Quantum bond vibrations in a C₂₈H₁₆ skeleton with seven six-membered rings

In a Su–Schrieffer–Heeger model without Coulomb terms, 28 π electrons in all, each of spin ½, move on 28 carbon atoms, bonded along 1–2–3–4–5–6–7–8–9–10–11–12–13–14–15–16–17–18–1, 3–16, 5–24–23–22–7, 6–15, 8–19–20–21–22, 9–14, 19–28–27–26–25–20. The one-electron matrix h has −t on each of the 34 bonds, and each t is the coordinate of its own untruncated oscillator, with the potential (t − 1)²/κ and the quantum ω. In units of an unstrained bond's hopping, κ = 0.8 and ω = 0.05. Enclose the ground energy E, counted from the free oscillators' zero-point energy.

Bounds are rounded outwards (lower ones down, upper ones up), and both terms of a bond's energy are rounded so as to lower it. The tables' gaps come from the printed numbers.

At t = 1, det(x + h) = (x − 1)⁴(x + 1)⁴(x − 2)(x + 2)(x⁹ − 2x⁸ − 11x⁷ + 20x⁶ + 39x⁵ − 62x⁴ − 51x³ + 66x² + 17x − 12)(x⁹ + 2x⁸ − 11x⁷ − 20x⁶ + 39x⁵ + 62x⁴ − 51x³ − 66x² + 17x + 12). The occupied Hückel levels are −2.653, −2.315, −2.120, −2.000, −1.614, −1.552, −1.459, −1.237, −1.000, −1.000, −1.000, −1.000, −0.547, −0.373, which before rounding give −39.738. A Lewis structure that doubles 1–18, 2–3, 4–5, 6–15, 7–8, 9–14, 10–11, 12–13, 16–17, 19–28, 20–25, 21–22, 23–24, 26–27, at t = 1.8, gives E ≤ −14·2.8 = −39.2.

At any geometry the electrons' energy is at least −tr|X|, with X = h − μ, and tr|X| ≤ tr(A + XA⁻¹X)/2 for every matrix A > 0. That is quadratic in the t's, so H lies above a set of softened harmonic oscillators. For μ = 0 and a diagonal A, each atom adds −A/2. A bond gains −ct², with c the mean of 1/A on its two atoms, and its ground energy is −c/(1 − κc) + (ω/2)(√(1 − κc) − 1).
A = 2.4, as in McClelland's bound, gives E ≥ −28·1.2 − 34(0.625 + 0.0046) = −55.0064. Better, take A = 2.2 on the 16 atoms with two bonds and 2.6 on the twelve atoms with three bonds:
ten bonds of type 2–2: c = 5/11, 1 − κc = 7/11, energy −0.7143 − 0.0051
twelve bonds of type 2–3: c = 60/143, 1 − κc = 95/143, energy −0.6316 − 0.0047
twelve bonds of type 3–3: c = 5/13, 1 − κc = 9/13, energy −0.5556 − 0.0042
So E ≥ −(16·2.2 + 12·2.6)/2 − 10·0.7194 − 12·0.6363 − 12·0.5598 = −54.7472.

From above, relaxing the bonds to t = 1 + κp, with p the bond order, moves the levels to −3.80, −3.37, −3.13, −2.94, −2.40, −2.33, −2.12, −1.83, −1.54, −1.52, −1.49, −1.41, −0.87, −0.66, at an elastic cost of 9.580. From the unrounded levels, that determinant gives E ≤ −49.270, and mixing in states with one phonon and one electron–hole pair gives E ≤ −49.330 (40 ms). The unrounded levels' HOMO–LUMO gap goes from 0.746 to 1.328. The tables give upper minus lower bound relative to the upper bound's gain over Hückel, here 9.592. The choice A = |X|, with μ at the Fermi level, makes the inequality exact at one geometry. At the relaxed one its diagonal is 2.03, 1.96, 2.32, 1.85, 2.30, 2.25, 2.25, 2.20, 2.28, 1.98, 2.03, 2.03, 1.98, 2.28, 2.20, 2.27, 1.98, 2.02, 2.27, 2.32, 1.85, 2.30, 1.97, 1.97, 1.96, 2.03, 2.02, 1.98. The first two rows are worked above, and each later bound is a separate certificate with a full matrix A.
A | E ≥ | gap
a number | −55.0064 | 59%
by number of bonds | −54.7472 | 56%
|X| with every t ≈ 1.47 | −49.755 | 4.4%
|X| at the relaxed geometry | −49.508 | 1.9%
optimized (10 ms) | −49.506 | 1.8%

At the relaxed geometry the comparison potential touches the true one and is convex, so for classical nuclei that geometry is the global minimum (to 10⁻⁶ in energy). The optimized A leaves frequencies of 0.59 to 0.83 times ω. Against the determinant it loses 0.236, 0.64% of that in the potential's minimum and 99.36% in zero-point energy, while the phonon admixture gains 0.060. Uncertified:
bonds | Hückel p | relaxed t | mean t in the lower bound
1–2, 25–26 | 0.72 | 1.60 | 1.60
1–18, 26–27 | 0.61 | 1.46 | 1.46
2–3, 20–25 | 0.55 | 1.43 | 1.43
3–4, 20–21 | 0.56 | 1.44 | 1.44
3–16, 19–20 | 0.51 | 1.43 | 1.43
4–5, 21–22 | 0.64 | 1.55 | 1.54
5–6, 7–22 | 0.49 | 1.39 | 1.39
5–24, 22–23 | 0.49 | 1.33 | 1.34
6–7 | 0.51 | 1.38 | 1.38
6–15, 7–8 | 0.58 | 1.49 | 1.49
8–9, 14–15 | 0.46 | 1.35 | 1.35
8–19, 15–16 | 0.50 | 1.40 | 1.40
9–10, 13–14 | 0.59 | 1.47 | 1.46
9–14 | 0.54 | 1.46 | 1.45
10–11, 12–13 | 0.70 | 1.57 | 1.57
11–12 | 0.63 | 1.49 | 1.48
16–17, 19–28 | 0.57 | 1.44 | 1.44
17–18, 27–28 | 0.71 | 1.59 | 1.59
23–24 | 0.79 | 1.67 | 1.67

one change | range of relaxed t | E ≥, relaxed A | E ≥, optimized A | E ≤ | gap
ω = 0.03 | as above | −49.413 | −49.412 | −49.306 | 1.1%
ω = 0.3 | as above | −50.694 | −50.643 | −49.582 | 11%
ω = 0.5 | as above | −51.642 | −51.513 | −49.747 | 18%
ω = 1 | as above | −54.013 | −53.567 | −50.073 | 34%
κ = 0.1 | 1.05 to 1.08 | −40.962 | −40.962 | −40.935 | 2.3%
κ = 0.2 | 1.09 to 1.16 | −42.185 | −42.185 | −42.132 | 2.2%
κ = 0.3 | 1.14 to 1.24 | −43.406 | −43.406 | −43.330 | 2.1%
κ = 1.2 | 1.46 to 2.04 | −54.395 | −54.393 | −54.150 | 1.7%
κ = 1.5 | 1.53 to 2.33 | −58.070 | −58.067 | −57.780 | 1.6%